The monomer–dimer gas on a three-dimensional net with coordination 5 and 6

The infinite net has sites A, B, C and D in each cell (r₁,r₂,r₃). The bonds are A–A(0,0,1), A–B, A–B(1,0,0), A–C, A–D(0,−1,0), B–B(0,0,1), B–D, C–C(0,0,1), C–D, C–D(1,0,0), D–D(0,0,1) and their translates, where a bare letter means cell 0. Dimers cover bonds, no two sharing a site, with activity z = 1. Bound the pressure p = lim (ln Z)/N per site.

Bounds are rounded outwards (lower ones down, upper ones up). Gaps and percentages come from the printed numbers.

By Heilmann–Lieb the matching polynomial's roots are real, with squares x ≤ 4(6 − 1) = 20. So p is the mean of g(x) = ½ ln(1 + x), whose derivatives alternate in sign. By Godsil, ⟨xᵏ⟩ counts closed walks of length 2k on the tree of self-avoiding paths.

From A or D, the paths of 1, 2, … steps number 6, 27, 120, 526, 2316, and the closed walks of 2, 4, … steps 6, 6² + 3×5 + 3×4 = 63, 6³ + 2×6×27 + 3×5² + 3×4² + 120 = 783, then 10582 and 150447.
From B or C, the paths of 1, 2, … steps number 5, 23, 107, 466, 2050, and the closed walks of 2, 4, … steps 5, 5² + 3×5 + 2×4 = 48, 5³ + 2×5×23 + 3×5² + 2×4² + 107 = 569, then 7485 and 104674.
With nine rings of 4 bonds per cell, the mean first departs from that on the tree of all non-reversing paths at k = 4: 18103/2 − 8×9/4 = 18067/2.

For k = 0, 1, …, the moments mₖ = ⟨xᵏ⟩ begin 1, 11/2, 111/2, 676, 18067/2, 255121/2, 1868310, 56169523/2. The means of (20 − x)xᵏ begin 29/2, 109/2, 434, 8973/2, 106219/2, 682900.

A Gauss, Radau or Lobatto rule replaces the spectrum by a few weighted nodes with the same moments up to order K, fixing none, one or both ends of x's range as nodes. The others are the roots of a polynomial that is orthogonal under the weight which vanishes at those ends. The rule integrates a Hermite interpolant of g, whose remainder has one sign, so rules with a node at 0 give lower bounds and the others upper bounds.
K = 1: Lobatto gives (29/40) g(0) + (11/40) g(20), so p ≥ 0.418.
   Gauss gives g(11/2), so p ≤ 0.936.
K = 2: Radau gives (101/222) g(0) + (121/222) g(111/11), so p ≥ 0.655.
   Radau gives (841/942) g(109/29) + (101/942) g(20) ≈ 0.6964 + 0.1632, so p ≤ 0.860.
K = 3: Lobatto gives 0.3828 g(0) + 0.56859 g(868/109) + 0.04861 g(20) ≈ 0 + 0.623 + 0.074, so p ≥ 0.697.
   Gauss, from the roots of 101x² − 1483x + 2551, gives 0.67205 g(1.9898) + 0.32795 g(12.693) ≈ 0.3680 + 0.4291, so p ≤ 0.798.
K = 4: Radau, from the roots of 2551x² − 48665x + 177533, gives 0.2898 g(0) + 0.4928 g(4.914) + 0.21736 g(14.163) ≈ 0 + 0.438 + 0.295, so p ≥ 0.733.
   Radau, from the roots of 13291x² − 165605x + 224633, gives 0.6004 g(1.549) + 0.3765 g(10.91) + 0.02309 g(20) ≈ 0.2809 + 0.4664 + 0.0351, so p ≤ 0.783.
K = 5: Lobatto, from the roots of 224633x² − 3789307x + 11683363, gives 0.2584 g(0) + 0.4664 g(4.061) + 0.26396 g(12.808) + 0.01127 g(20) ≈ 0 + 0.378 + 0.346 + 0.017, so p ≥ 0.741.
   Gauss, from the roots of 8576x³ − 201901x² + 1159171x − 967311, gives 0.4847 g(1.002) + 0.3620 g(7.470) + 0.1533 g(15.07) ≈ 0.168 + 0.387 + 0.213, so p ≤ 0.768.

Gaps are relative to the last row's midpoint, p ≈ 0.757, and K = 9 is skipped.
K | p ≥ | p ≤ | gap/p
6 | 0.750 | 0.765 | 2.0%
7 | 0.7522 | 0.7600 | 1.0%
8 | 0.7546 | 0.7589 | 0.57%
10 | 0.7559 | 0.7574 | 0.20%
11 | 0.75614 | 0.75693 | 0.10%
These rules and 11 exact moments took 1 s. The Mayer series begins 11/4 − 111/8 + 338/3 − 18067/16 ≈ −1028, with growing terms. Over a range of z, K = 8 gives:
z | p ≥ | p ≤
1/4 | 0.363869 | 0.363939
1/2 | 0.54050 | 0.54125
1 | 0.7546 | 0.7589
2 | 0.997 | 1.013
4 | 1.261 | 1.299
10 | 1.626 | 1.712

The covered share of the sites is ρ = ⟨zx/(1 + zx)⟩. Its derivatives in x alternate too, and the rules without the top node are Padé approximants. These are the first few.
ρ ≤ 11z/(2 + 11z) ≤ 0.8462
ρ ≥ 121z/(22 + 222z) ≥ 0.4959
ρ ≤ (1111z + 5102z²)/(202 + 2966z + 5102z²) ≤ 0.7513
ρ ≥ (28061z + 252154z²)/(5102 + 97330z + 355066z²) ≥ 0.6124
ρ ≤ (94336z + 1268975z² + 1934622z³)/(17152 + 403802z + 2318342z² + 1934622z³) ≤ 0.7057
K = 11 gives 0.6706 ≤ ρ ≤ 0.6751. The Bethe approximation, which ignores rings, gives p ≈ 0.75559, and that lies 0.073% of p below the lower bound.